Casimir inequalities for a spin-(1, 1, ½, ½, ½) Heisenberg branched chain with five sites and three pendant spins per cell

Each cell n ∈ ℤ has spins aₙ, bₙ, cₙ, dₙ and fₙ of lengths 1, 1, ½, ½ and ½ (ħ = 1), and

H = Σₙ [aₙ·bₙ + aₙ·dₙ + dₙ·aₙ₊₁ + cₙ·dₙ + dₙ·fₙ].

Bound the ground-state energy per cell, e, in exact rationals by adding angular momenta.

Bounds and percentage ranges are rounded outwards (lower ends down, upper ends up), but a fraction's decimal after ≈ is rounded to the nearest. The gap and percentages come from the printed bounds.

Averaged over n, let x = ⟨aₙ·bₙ⟩, y = ⟨aₙ·dₙ + dₙ·aₙ₊₁⟩/2 and z = ⟨cₙ·dₙ + dₙ·fₙ⟩/2, so that e = x + 2y + 2z. A block here is two groups of spins, with one coupling inside each and one between them. The pairs in a group of total length A add up to [A(A + 1) − Σs(s + 1)]/2, and groups of lengths A ≥ B have a scalar product in [−B(A + 1), AB]. A block's lowest level, averaged over its images under the lattice's symmetries, is a linear inequality on the means, and a linear program combines these.

Single bonds give x ≥ −2, y ≥ −1 and z ≥ −3/4, so e ≥ −2 − 2 − 3/2 = −11/2 = −5.5.

Blocks of three spins:
- a₁·(b₁ + d₁) ≥ −1×(3/2 + 1), so x + y ≥ −5/2 (the last optimum had −3).
- d₁·(f₁ + a₂) ≥ −½×(3/2 + 1), so y + z ≥ −5/4 (was −7/4).
- d₁·(c₁ + f₁) ≥ −½×(1 + 1), so z ≥ −1/2 (was −3/4).
Then e = (x + y) + (y + z) + z ≥ −5/2 − 5/4 − 1/2 = −17/4 = −4.25. An optimal point is x = −7/4, y = −3/4, z = −1/2.

Blocks of four spins:
- a₂·(d₁ + b₂ + d₂) ≥ −1×(2 + 1), so x + 2y ≥ −3 (was −13/4).
Then e = (x + 2y) + 2z ≥ −3 − 1 = −4. An optimal point is x = −2, y = −1/2, z = −1/2. Such blocks of five or six gain nothing in x, y and z alone.

All two-group blocks of up to six among seven consecutive spins (ordered a₁, b₁, c₁, d₁, f₁, a₂, …), with 16 unknowns, stay at −4.

From above, take products of blocks in which two groups at full length are coupled to their least total spin. The projection theorem gives the moments, and a bond between blocks has their product. Periods of 1 and 2 cells were searched.
- Single spins, repeated every cell: point a₁, c₁, f₁ up and b₁, d₁ down. Then x = −1, y = −1/2 and z = −1/4, so e ≤ −5/2 = −2.5.
- Pairs, repeated every cell: couple a₁ with b₁ to a singlet, so that ⟨a₁·b₁⟩ = −2; couple d₁ with f₁ to a singlet, so that ⟨d₁·f₁⟩ = −3/4; point c₁ up. Then x = −2, y = 0 and z = (0 − 3/4)/2 = −3/8, so e ≤ −11/4 = −2.75.
- Up to five spins, repeated every cell: couple a₁ + c₁ + f₁ (spin 2) with b₁ + d₁ (spin 3/2) to total spin ½, pointing up, so that, for example, ⟨a₁·b₁⟩ = −3/2, ⟨a₁·d₁⟩ = −3/4, ⟨c₁·d₁⟩ = −3/8, ⟨aᶻ₁⟩ = 1/2, ⟨cᶻ₁⟩ = 1/4, ⟨bᶻ₁⟩ = −1/3 and ⟨dᶻ₁⟩ = −1/6. Then x = −3/2, y = (−1/12 − 3/4)/2 = −5/12 and z = −3/8, so e ≤ −37/12 ≈ −3.0833.

Numerically, locally translation-invariant density matrices on 9 spins certify e ≥ −3.564 (0.6 s for the best cluster tried), and a matrix-product state of bond dimension 32 certifies e ≤ −3.519 (0.6 s). The gap between the rational bounds −4 and −37/12 is 0.917, about 26% of |e| ≈ 3.519. By the numerical bounds, the rational lower bound's own error is 47 to 53% of that gap.

The matrix-product state has x = −1.762, y = −0.479 and z = −0.400 (uncertified). Its excess over −4 is the sum of each inequality's slack times its multiplier:

inequality | slack | multiplier | product
x + 2y ≥ −3 | 0.280 | 1 | 0.280
z ≥ −1/2 | 0.100 | 2 | 0.200

These products, from the rounded means, add up to 0.480.